Zero-range trimers of two identical ³⁹K bosons and one ⁴¹K atom

Two identical ³⁹K bosons and one ⁴¹K atom are at rest in the continuum, with orbital angular momentum L = 0. Units are such that ħ²/2m = 1 and 39/41. The ³⁹K–⁴¹K and ³⁹K–³⁹K pairs have zero-range s-wave forces, which act only while the third particle's wave number q is below Λ = 1. The scattering length is a₁ = −20, −200, −3000, ∞, 5000, 200 or 20 for the first, with a₂ = ∞. Enclose the trimers' energies E = −B.

Bounds and ranges are rounded outwards (lower ends down, upper ends up), with λ and each entry of Schur's maximum rounded up. Percentage excesses and successive ratios come from the printed bounds.

Counting levels. Below the dimer threshold, the number of levels under −B equals the number of eigenvalues above 1 of the Skorniakov–Ter-Martirosian kernel K(q, q′) on 0 < q < Λ (Birman–Schwinger). With k = ħ²/2m, a pair ij and its spectator l have kinetic energy κp² + νq², where κ = kᵢ + kⱼ and ν = kₗ + kᵢkⱼ/κ, and d(q) is the pair's inverse scattering amplitude. Passing a particle k from a pair κ to a pair κ′ contributes w/(π sin φ) times the Legendre function Q₀(z) = artanh(1/z), where sin φ = k/√(κκ′) and w counts the exchanges:
³⁹K–⁴¹K has κ = 80/41 and ν = 119/80, so d₁(q) = √(0.7623q² + (41/80)B) − 1/a₁;
³⁹K–³⁹K has κ = 2 and ν = 119/82, so d₂(q) = √((119/164)q² + (1/2)B) − 1/a₂;
w = 1 and sin φ ≈ 0.4875 give K₁₁ ≈ 0.6529 Q₀[((80/41)q² + (80/41)q′² + B)/((78/41)qq′)]/√(d₁(q) d₁(q′));
w = √2 and sin φ ≈ 0.5062 give K₁₂ ≈ 0.8893 Q₀[(2q² + (80/41)q′² + B)/(2qq′)]/√(d₁(q) d₂(q′)).
K is symmetric, and its other blocks vanish. These decimals are rounded, and everything is calculated from the unrounded κ, ν and sin φ.

Scale invariance. At B = 1/a = 0 and without the cut-off, each block multiplies q^(is − 1/2) by 2w sinh(φs)/[s sin 2φ cosh(πs/2)], with q measured in units of √κ. At s = 0 these form the matrix [1.1964, 1.7194; 1.7194, 0], whose top eigenvalue is at most λ = 2.419. It falls to 1 at s₀ ∈ [1.00635, 1.00636], so when every a is infinite there is an Efimov tower, with energy ratios tending to exp(2π/s₀) ≈ 515. Since Q₀ is positive and falls as B grows, Schur's test rules out levels below −B if d(q) ≥ λq√(ν/κ) for all q < Λ. Take a₁ = −20. The worst q is Λ, so B ≤ max of κ(λΛ√(ν/κ) + 1/a)² − νΛ², that is of 6.81 and 7.05.

Sharper tests. A trace of K² or K⁴ below 1 also excludes levels. For two-sided bounds, K is interpolated at n Gauss points on each of about 5 panels (more at shallower depths). Analyticity bounds the error in the Hilbert–Schmidt norm by a δ ∝ 3⁻ⁿ, and no eigenvalue moves by more. For the lowest level:
test | B ≥ | B ≤ | its excess over the best lower bound | time
Schur's test | – | 7.05 | 16925% | <0.01 s
tr K² < 1 | – | 0.0811 | 96% | 0.06 s
tr K⁴ < 1 | – | 0.0461 | 11% | 0.07 s
n = 7, δ ≈ 0.13 | 0.0026 | 0.098 | 137% | 0.1 s
n = 10, δ ≈ 0.0048 | 0.0399 | 0.0429 | 3.6% | 0.1 s
n = 14, δ ≈ 5.9×10⁻⁵ | 0.041392 | 0.041429 | 0.046% | 0.1 s
n = 19, δ ≈ 2.4×10⁻⁷ | 0.04141015 | 0.04141043 | 0.00068% | 0.1 s
At that level K's largest eigenvalues in size are about 1.000, −0.527, 0.222, −0.118 and 0.049; all but the 1 are slack in the traces. The leading eigenvector is 65% ³⁹K–⁴¹K and 35% ³⁹K–³⁹K. As the depth below threshold shrinks, the three highest eigenvalues rise (uncertified; the trace runs over all, unrounded):
depth | first | second | third | tr K²
4 | 0.0849 | 0.00078 | 8.8×10⁻⁶ | 0.009086
0.4 | 0.5020 | 0.0430 | 0.00398 | 0.3218
0.04 | 1.006 | 0.2258 | 0.0498 | 1.363
0.004 | 1.292 | 0.4525 | 0.1511 | 2.461
0.0004 | 1.401 | 0.6068 | 0.2561 | 3.171
4×10⁻⁶ | 1.434 | 0.6954 | 0.3582 | 3.652
4×10⁻⁸ | 1.435 | 0.7004 | 0.3707 | 3.719

The spectrum, with n = 19 (14 for the last column) and up to five levels. Depths are measured from the threshold.
a₁ | threshold B | depths of the levels | any other is shallower than
−20 | 0 | [0.04141, 0.04142] | 1×10⁻⁹
−200 | 0 | [0.06001, 0.06002]; [3.657×10⁻⁵, 3.658×10⁻⁵] | 1×10⁻⁹
−3000 | 0 | [0.06216, 0.06217]; [0.0001116, 0.0001117]; [2.364×10⁻⁸, 2.365×10⁻⁸] | 1×10⁻⁹
∞ | 0 | [0.062315, 0.062316]; [0.00011859, 0.00011860]; [2.3042×10⁻⁷, 2.3044×10⁻⁷] | 1×10⁻⁹
5000 | 7.805×10⁻⁸ | [0.06240, 0.06241]; [0.0001228, 0.0001229]; [3.828×10⁻⁷, 3.829×10⁻⁷] | 1×10⁻⁹
200 | 4.878×10⁻⁵ | [0.06461, 0.06462]; [0.0002026, 0.0002027] | 5×10⁻⁹
20 | 0.004878 | [0.08306, 0.08307]; [1.025×10⁻⁵, 1.026×10⁻⁵] | 5×10⁻⁷
At a = ∞ successive ratios lie in [525.4, 525.5] and [514.6, 514.8], against the limit of about 515.